The Neumann gap of a polyomino of 15 squares

· · · A · · ·
· · · B · · ·
· C D E F G H
I J K L · · ·
· M N · · · ·
· O · · · · ·

With ∂ψ/∂n = 0 on the boundary of these 15 unit squares, the continuum −∇² has λ₁ = 0. Bound λ₂. Where is its eigenfunction steepest?

Bounds are rounded outwards (lower ones down, upper ones up). Widths come from the printed bounds.

Let m be the mean of ψ on a square. Over adjacent pairs, Σ(m − m′)² ≤ ∫|∇ψ|², and the variance within the squares is at most ∫|∇ψ|²/π². Adding the variances between and within them gives 1/λ₂ ≤ 1/a + 1/π², where a is the gap of the squares' graph Laplacian.

Dropping JK, KL and MN leaves a tree. Join every pair of squares by its path. By Cauchy–Schwarz, 15/a is at most the largest total length of the paths through one link.

link | smaller side | sizes | each side's summed distances to it | total length
DE | ABEFGHL | 7, 8 | 10, 16 | 7×8 + 8×10 + 7×16 = 248
CD | CIJMO | 5, 10 | 8, 20 | 5×10 + 10×8 + 5×20 = 230
CJ | IJMO | 4, 11 | 4, 30 | 4×11 + 11×4 + 4×30 = 208
EF | FGH | 3, 12 | 3, 28 | 3×12 + 12×3 + 3×28 = 156
JM | MO | 2, 13 | 1, 42 | 2×13 + 13×1 + 2×42 = 123
FG | GH | 2, 13 | 1, 40 | 2×13 + 13×1 + 2×40 = 119
BE | AB | 2, 13 | 1, 31 | 2×13 + 13×1 + 2×31 = 101
DK | KN | 2, 13 | 1, 30 | 2×13 + 13×1 + 2×30 = 99
MO | O | 1, 14 | 0, 55 | 14 + 55 = 69
GH | H | 1, 14 | 0, 53 | 14 + 53 = 67
AB | A | 1, 14 | 0, 44 | 14 + 44 = 58
IJ | I | 1, 14 | 0, 44 | 14 + 44 = 58
KN | N | 1, 14 | 0, 43 | 14 + 43 = 57
EL | L | 1, 14 | 0, 33 | 14 + 33 = 47

So a ≥ 15/248 and λ₂ ≥ 0.0601. The full Laplacian has the diagonal (1, 2, 2, 3, 4, 2, 2, 1, 1, 4, 4, 2, 3, 2, 1). With 0.163 taken off it, the pivots are 0.837, 0.642, 1.84, 2.29, 1.84, 1.29, 1.06, −0.102, 0.837, 2.00, 2.82, 2.25, 2.21, 0.789, 0.0018. Only H's is negative, so a > 0.163 and λ₂ ≥ 0.160. From above, try a bilinear ψ with these corner values:

  ·   ·   ·   6   6   ·   ·   ·
  ·   ·   ·   6   5   ·   ·   ·
  ·  −7  −5   1   6  15  22  24
−10  −9  −6  −2   4  15  22  24
−10 −10  −8  −5  −1   ·   ·   ·
  · −11 −10  −9   ·   ·   ·   ·
  · −12 −12   ·   ·   ·   ·   ·

Summed from A to O, ∫|∇ψ|² = (4 + 84 + 52 + 178 + 220 + 610 + 294 + 24 + 4 + 52 + 112 + 250 + 28 + 82 + 16)/6 = 335, ∫ψ² = (1192 + 762 + 1666 + 412 + 292 + 3904 + 12468 + 19056 + 3424 + 2476 + 1048 + 160 + 3436 + 2344 + 4564)/36 = 1589 and ∫ψ = 1. Without its mean, ψ gives λ₂ ≤ 0.211. On triangles of diameter h, Crouzeix–Raviart elements with Liu's correction, and conforming linear ones, give these lower and upper bounds:

h | edges | lower | upper | width/upper | time
1 | 103 | 0.172 | 0.211 | 18% | 9 ms
1/2 | 386 | 0.182 | 0.198 | 8.1% | 20 ms
1/4 | 1492 | 0.1870 | 0.1928 | 3.0% | 40 ms
1/8 | 5864 | 0.1887 | 0.1910 | 1.2% | 0.2 s (also bounding λ₃ to λ₆)

As the last mesh also gives λ₃ ≥ 0.363, the level is simple. An accurate trial state spends these percentages of its kinetic energy in each square, uncertified:

 ·  ·  · <1  ·  ·  ·
 ·  ·  ·  2  ·  ·  ·
 ·  2 10 17 27 13  2
<1  3  8 10  ·  ·  ·
 ·  2  3  ·  ·  ·  ·
 ·  1  ·  ·  ·  ·  ·

E, F and G take 57% of it, on 20% of the area.